Ground-state phase diagram of the lattice gas on the bcc lattice

The infinite bcc lattice consists of the integer points (x, y, z) with all three coordinates even or all odd, with metric R² = x² + y² + z². Each site has an occupation n = 0 or 1, and H = Σ V nᵢnⱼ + Σ Y nᵢnⱼnₖnₗ − Σ μ nᵢ, counting each pair once, with couplings labelled by symmetry class. Y acts on every image of the tetrahedron (0,0,0), (2,0,0), (1,−1,1), (1,1,1) (6 per site).

class | R² | example | pairs per site
1 | 3 | (0,0,0) to (1,1,1) | 4
2 | 4 | (0,0,0) to (2,0,0) | 3

Bound the ground-state energy per site, E₀, for all real V₁, V₂, Y and μ.

With spatial averages θ = ⟨n⟩, P = ⟨nᵢnⱼ⟩ and U = ⟨nᵢnⱼnₖnₗ⟩, the energy per site is E = −μθ + 4V₁P₁ + 3V₂P₂ + 6YU. An inequality that holds in every state of a small cluster can be averaged over all the cluster's symmetry images. That makes it a linear constraint on these moments in any configuration, periodic or not. Below, a, b, c, … are the values on a cluster's sites, in order, and brackets give the classes of their pairs.

On the tetrahedron a (0,0,0), b (2,0,0), c (1,−1,1), d (1,1,1) [ab, cd in class 2; abcd in U], ⟨cd(1−b) + ab(1−d) + abd(1−c) + bcd(1−a)⟩ = 2P₂ − 2U, so L₁ = P₂ − U ≥ 0.
On the tetrahedron a (0,0,0), b (2,0,0), c (1,−1,1), d (1,1,1), add these lines, whose means follow the arrows:
  ac + ad + bc + bd → 4P₁
  −4abcd → −4U
Over 2⁴ states the least sum is 0, so L₂ = P₁ − U ≥ 0.
On the sites of L₂, add:
  2(a + b + c + d) → 8θ
  −(ac + ad + bc + bd) → −4P₁
  −4(ab + cd) → −8P₂
  4abcd → 4U
Over 2⁴ states the least sum is 0, so L₃ = 2θ − P₁ − 2P₂ + U ≥ 0.
On the sites of L₂, add:
  a + b + c + d → 4θ
  −2(ac + ad + bc + bd) → −8P₁
  ab + cd → 2P₂
  2abcd → 2U
Over 2⁴ states the least sum is 0, so L₄ = 2θ − 4P₁ + P₂ + U ≥ 0.
On the sites of L₂, add:
  −(a + b + c + d) → −4θ
  ac + ad + bc + bd → 4P₁
  ab + cd → 2P₂
  −3abcd → −3U
Over 2⁴ states the least sum is −1, so L₅ = 1 − 4θ + 4P₁ + 2P₂ − 3U ≥ 0.
On the tetrahedron a (0,0,0), b (2,0,0), c (1,−1,1), d (1,1,1) [ac, ad, bc, bd in class 1; ab, cd in 2; abcd in U], L₆ = ⟨a(1−b)(1−c)(1−d) + (1−a)(1−c)(1−d) + (1−a)(1−b)(1−d) + (1−a)(1−b)(1−c)⟩ = 3 − 8θ + 4P₁ + 2P₂ − U ≥ 0.

These, with the obvious U ≥ 0, enclose a polytope with 6 vertices. As E is linear, its least value at a vertex bounds E₀ from below.

vertex | k with Lₖ = 0 | θ | P₁ | P₂ | U | E
I | 1, 2, 3, 4, 5, 6 | 1 | 1 | 1 | 1 | 4V₁ + 3V₂ + 6Y − μ
II | 1, 2, 3, 4 | 0 | 0 | 0 | 0 | 0
III | 2, 3, 5, 6 | 1/2 | 0 | 1/2 | 0 | (3V₂ − μ)/2
IV | 3, 4, 6 | 3/4 | 1/2 | 1/2 | 0 | (8V₁ + 6V₂ − 3μ)/4
V | 1, 4, 5, 6 | 1/2 | 1/4 | 0 | 0 | (2V₁ − μ)/2
VI | 1, 2, 5 | 1/4 | 0 | 0 | 0 | −μ/4

Periodic structures realize these:
I: the full lattice.
II: the empty lattice.
III: particles only where x ≡ 0 mod 2 (2-site cell, B2 order).
IV: vacancies only where x + y + z ≡ 0 mod 4 (4-site cell, D0₃ order).
V: particles only where x + y + z ≡ 0, 1 mod 4 (4-site cell, B32 order).
VI: particles only where x + y + z ≡ 0 mod 4 (4-site cell, D0₃ order).

As all 6 are realized, the bound is always exact. A realized vertex is a ground state wherever no adjacent vertex (in brackets) is lower, for example:
IV: 8V₁ + 6V₂ + 24Y ≥ μ (I), 3μ ≥ 8V₁ + 6V₂ (II), μ ≥ 8V₁ (III), μ ≥ 4V₁ + 6V₂ (V).
V: 6V₁ + 6V₂ + 12Y ≥ μ (I), μ ≥ 2V₁ (II), 3V₂ ≥ 2V₁ (III), 4V₁ + 6V₂ ≥ μ (IV), μ ≥ 4V₁ (VI).
VI: 16V₁ + 12V₂ + 24Y ≥ 3μ (I), μ ≥ 0 (II), 6V₂ ≥ μ (III), 4V₁ ≥ μ (V).

The last table starts from the box in which each moment has its own range, and admits the Lₖ by cluster size. It counts the region's vertices and those that a structure realizes. The searches whose results were kept took 0.06 s, with candidate clusters and inequalities already listed.

inequalities | vertices | realized | relative volume
none | 16 | 2 | 192
up to 4 sites | 6 | 6 | 1.00